The equation of state of the two-orbital Kanamori model on the chain

Spin-½ electrons move on an infinite one-dimensional lattice. Each site i also has a second orbital, labelled i′. The bonds are j–(j+1). Each site has two bonds.

  H = Σ_bonds [−t T_ij − t′ T_i′j′] + Σ_sites [U d_i + U₂ d_i′ + U′ n_i n_i′ − J_H(2 S_i·S_i′ + (1/2) n_i n_i′ − P_ii′)],

with T_ij = Σ_σ (c†_iσ c_jσ + h.c.), n_i = n_i↑ + n_i↓, d_i = n_i↑ n_i↓, S_i the spin at i and P_ij = c†_i↑ c†_i↓ c_j↓ c_j↑ + h.c. Here t = 1, t′ = 0.5, U = 6, U₂ = 6, U′ = 4.8 and J_H = 0.6. Let e(n) be the ground-state energy per site at n electrons per site. What do bounds on it prove about the chemical potential, the charge gap at n = 2 and phase separation?

Bounds are rounded outwards (lower ones down, upper ones up), and the lines' intercepts down; a tiny safety margin can shift even round values. Percentages come from the printed numbers.

Lower bounds come from Anderson's argument. In a symmetry-averaged state equivalent terms have equal means, so one cell of H − μ Σ (n_i + n_i′) has the same mean as any cluster operator h with the same total coefficient for each type of term. That mean is at least the lowest level of h over all particle numbers. The coefficients are optimized on the sites 0 1, and then on 0 1 2 3, there with T_ij and S_i·S_j allowed on further pairs, in 8 s a point. Upper bounds are from matrix-product states of bond dimension up to 56. The gap between the two is given relative to the energy that the upper bound gains over uncorrelated sites, filled at random so as to minimize just the on-site terms.

At n = 2, with sites numbered from 1 as listed, the coefficients on two sites, at μ = 9.94, round to
  h = −T_12 − 0.5 T_1′2′ + 0.6(P_11′ + P_22′)/2 − 1.2(S_1·S_1′ + S_2·S_2′)/2 + 6(d_1 + d_2)/2 + 6(d_1′ + d_2′)/2 + 4.5(n_1 n_1′ + n_2 n_2′)/2 − 9.94(n_1 + n_2)/2 − 9.94(n_1′ + n_2′)/2.
With 0, 1, 2, … electrons the lowest levels are about 0.00, −5.97, −10.95, −14.41, −16.856, −16.854, −15.83, −13.29, −9.76. The proved minimum gives e ≥ −16.8559 + 9.94 × 2 ≥ 3.024.

The table's other lower bounds, including all those on 4 sites, come from separate certificates that are not shown. Unless stated otherwise, what follows uses the better lower bound in each row. Each certificate holds at every density, as a line of slope μ below e(n).
n | lower bound, 2 sites | lower bound, 4 sites | upper bound | uncorrelated sites | gap | the better bound's line
1/2 | −1.001 | −0.824 | −0.729 | 0 | 13% | −0.428 − 0.793n
1 | −1.007 | −0.538 | −0.453 | 0 | 19% | −2.413 + 1.875n
3/2 | 0.496 | 1.085 | 1.235 | 2.100 | 17% | −5.112 + 4.131n
2 | 3.024 | 3.691 | 3.748 | 4.200 | 13% | −11.297 + 7.494n
5/2 | 7.996 | 8.585 | 8.735 | 9.600 | 17% | −18.518 + 10.841n
3 | 13.993 | 14.462 | 14.547 | 15.000 | 19% | −24.769 + 13.077n
7/2 | 21.499 | 21.676 | 21.771 | 22.500 | 13% | −34.832 + 16.145n
Exactly, e(0) = 0 and e(4) = 30.

Since e is convex, its slopes on either side of n lie between those of any chords to a lower and a higher density. The best chords give:
  n = 1/2: μ ≥ (−0.824 − 0)/0.5 ≥ −1.65 and μ ≤ (−0.453 + 0.824)/0.5 ≤ 0.75
  n = 1: μ ≥ (−0.538 + 0.729)/0.5 ≥ 0.38 and μ ≤ (1.235 + 0.538)/0.5 ≤ 3.55
  n = 3/2: μ ≥ (1.085 + 0.453)/0.5 ≥ 3.07 and μ ≤ (3.748 − 1.085)/0.5 ≤ 5.33
  n = 2: μ ≥ (3.691 − 1.235)/0.5 ≥ 4.91 and μ ≤ (8.735 − 3.691)/0.5 ≤ 10.09
  n = 5/2: μ ≥ (8.585 − 3.748)/0.5 ≥ 9.67 and μ ≤ (14.547 − 8.585)/0.5 ≤ 11.93
  n = 3: μ ≥ (14.462 − 8.735)/0.5 ≥ 11.45 and μ ≤ (21.771 − 14.462)/0.5 ≤ 14.62
  n = 7/2: μ ≥ (21.676 − 14.547)/0.5 ≥ 14.25 and μ ≤ (30 − 21.676)/0.5 ≤ 16.65
The charge gap at n = 2, the jump of the slope, is at most 10.09 − 4.91 = 5.18. Chords cannot show that it is positive.

If two densities coexist, e is linear between them. That rules out these pairs, and any that enclose them:
  0 and 1: mixed with weights 1/2 and 1/2, they have energy at least −0.269, but e(1/2) ≤ −0.729;
  1/2 and 3/2: mixed with weights 1/2 and 1/2, they have energy at least 0.130, but e(1) ≤ −0.453;
  1 and 2: mixed with weights 1/2 and 1/2, they have energy at least 1.576, but e(3/2) ≤ 1.235;
  3/2 and 5/2: mixed with weights 1/2 and 1/2, they have energy at least 4.835, but e(2) ≤ 3.748;
  2 and 3: mixed with weights 1/2 and 1/2, they have energy at least 9.076, but e(5/2) ≤ 8.735;
  5/2 and 7/2: mixed with weights 1/2 and 1/2, they have energy at least 15.130, but e(3) ≤ 14.547;
  3 and 4: mixed with weights 1/2 and 1/2, they have energy at least 22.231, but e(7/2) ≤ 21.771.

At a given μ the density minimizes e − μn. A line a + sn and a trial value Φ of e − μn then require a + (s − μ)n ≤ Φ.
  At μ = 2.5 the state with n = 1 reaches −2.953, so n ≥ (−2.953 + 2.413)/(1.875 − 2.5) ≥ 0.86 and n ≤ (−2.953 + 5.112)/(4.131 − 2.5) ≤ 1.33.
  At μ = 6 the state with n = 2 reaches −8.252, so n ≥ (−8.252 + 5.112)/(4.131 − 6) ≥ 1.68 and n ≤ (−8.252 + 11.297)/(7.494 − 6) ≤ 2.04.
  At μ = 9.5 the state with n = 2 reaches −15.252, so n ≥ (−15.252 + 11.297)/(7.494 − 9.5) ≥ 1.97 and n ≤ (−15.252 + 18.518)/(10.841 − 9.5) ≤ 2.44.
  At μ = 13 the state with n = 3 reaches −24.453, so n ≥ (−24.453 + 18.518)/(10.841 − 13) ≥ 2.74 and n ≤ (−24.453 + 34.832)/(16.145 − 13) ≤ 3.31.